Ranking 4 shapes of H₇⁶⁺

Shape I: Sites 1–7 are fixed in the xy plane at (0,1), (1,0), (1,1), (1,2), (2,1), (3,1) and (4,1), in units of 0.7.
Shape II: Sites 1–7 are fixed in the xy plane at (0,0), (1,0), (1,1), (2,1), (3,1), (3,2) and (3,3), in units of 0.7.
Shape III: Sites 1–7 are fixed in the xy plane at (0,0), (0,1), (0,2), (0,3), (1,3), (2,3) and (3,3), in units of 0.7.
Shape IV: Sites 1–7 are fixed in the xy plane at (0,0), (1,0), (1,1), (1,2), (2,1), (2,2) and (3,1), in units of 0.7.
Each site holds a proton. An electron in ℝ³ has H = −½Δ − Σ Zᵢ/rᵢ in atomic units, Zᵢ being the 7 charges and rᵢ its distances to them. How do I, II, III and IV rank by the ground energy E, and by E + U with the nuclear repulsion U?

Bounds are rounded outwards (lower ones down, upper ones up). Differences and the percentage come from the printed bounds.

First, each one's point group, its repulsion, and the upper bound from an atomic orbital exp(−Zᵢrᵢ) on the best site:
I (C₂v): U = 6/0.7 + 4/√0.98 + 4/1.4 + 2/√2.45 + 2/2.1 + 2/√4.9 + 1/2.8 is in [18.9599, 18.9600]. Site 3 feels the potential 4/0.7 + 1/1.4 + 1/2.1 ≈ 6.90, and gives E ≤ −4.88.
II (Cs): U = 6/0.7 + 3/√0.98 + 2/1.4 + 4/√2.45 + 2/√3.92 + 1/√4.9 + 2/√6.37 + 1/√8.82 is in [18.1770, 18.1771]. Site 4 feels the potential 2/0.7 + 2/0.990 + 2/1.57 ≈ 6.15, and gives E ≤ −4.75.
III (C₂v): U = 6/0.7 + 1/√0.98 + 4/1.4 + 2/√2.45 + 1/√3.92 + 2/2.1 + 2/√4.9 + 2/√6.37 + 1/√8.82 is in [17.2065, 17.2066]. Site 3 feels the potential 2/0.7 + 1/0.990 + 1/1.4 + 1/1.57 + 1/2.21 ≈ 5.67, and gives E ≤ −4.50.
IV (Cs): U = 7/0.7 + 5/√0.98 + 2/1.4 + 5/√2.45 + 1/√3.92 + 1/√4.9 is in [20.6305, 20.6306]. Site 3 feels the potential 3/0.7 + 2/0.990 + 1/1.4 ≈ 7.02, and gives E ≤ −5.06.

By Lieb's monotonicity theorem, E can't fall if none of the 21 distances shrinks.
E(IV) ≤ E(III): sending IV's sites 1–7 to III's 1, 2, 3, 4, 6, 5, 7 stretches R₁₃ from 0.990 to 1.4, R₁₄ from 1.57 to 2.1, R₁₅ from 1.57 to 2.52, R₁₆ from 1.98 to 2.21, R₁₇ from 2.21 to 2.97, R₂₅ from 0.990 to 1.98 and 6 more.

Write E = −k²/2. Relative to −½Δ + k²/2, each k/rᵢ has the eigenvalue 1/n on the nth shell of Sturmians (hydrogen orbitals with exponent k) about its site. Raising these to 1/(N+1) past shell N can only strengthen the attraction, and dropping them only weaken it, so finite matrices enclose E (Birman–Schwinger). The table has these enclosures, and how many of the 6 pairs they order.
N | I | II | III | IV | by E | by E+U | time
2 | [−6.97, −4.82] | [−6.69, −4.38] | [−6.50, −4.11] | [−7.24, −5.27] | 0 | 1 | 0.2 s
4 | [−6.47, −6.13] | [−6.08, −5.74] | [−5.83, −5.43] | [−6.88, −6.71] | 5 | 6 | 0.2 s
6 | [−6.418, −6.359] | [−6.032, −5.972] | [−5.770, −5.702] | [−6.858, −6.828] | 6 | 6 | 0.4 s
9 | [−6.408, −6.396] | [−6.022, −6.008] | [−5.759, −5.743] | [−6.8517, −6.8439] | 6 | 6 | 2.5 s

With the best bounds above, the differences in E are I − IV in [0.435, 0.456], II − I in [0.374, 0.400] and III − II in [0.249, 0.279]. So IV < I < II < III. The widest enclosure is 1.5% of the least difference between IV and III, 1.0849. The differences in E + U are II − III in [0.691, 0.722], I − II in [0.382, 0.409] and IV − I in [1.214, 1.235]. So III < II < I < IV.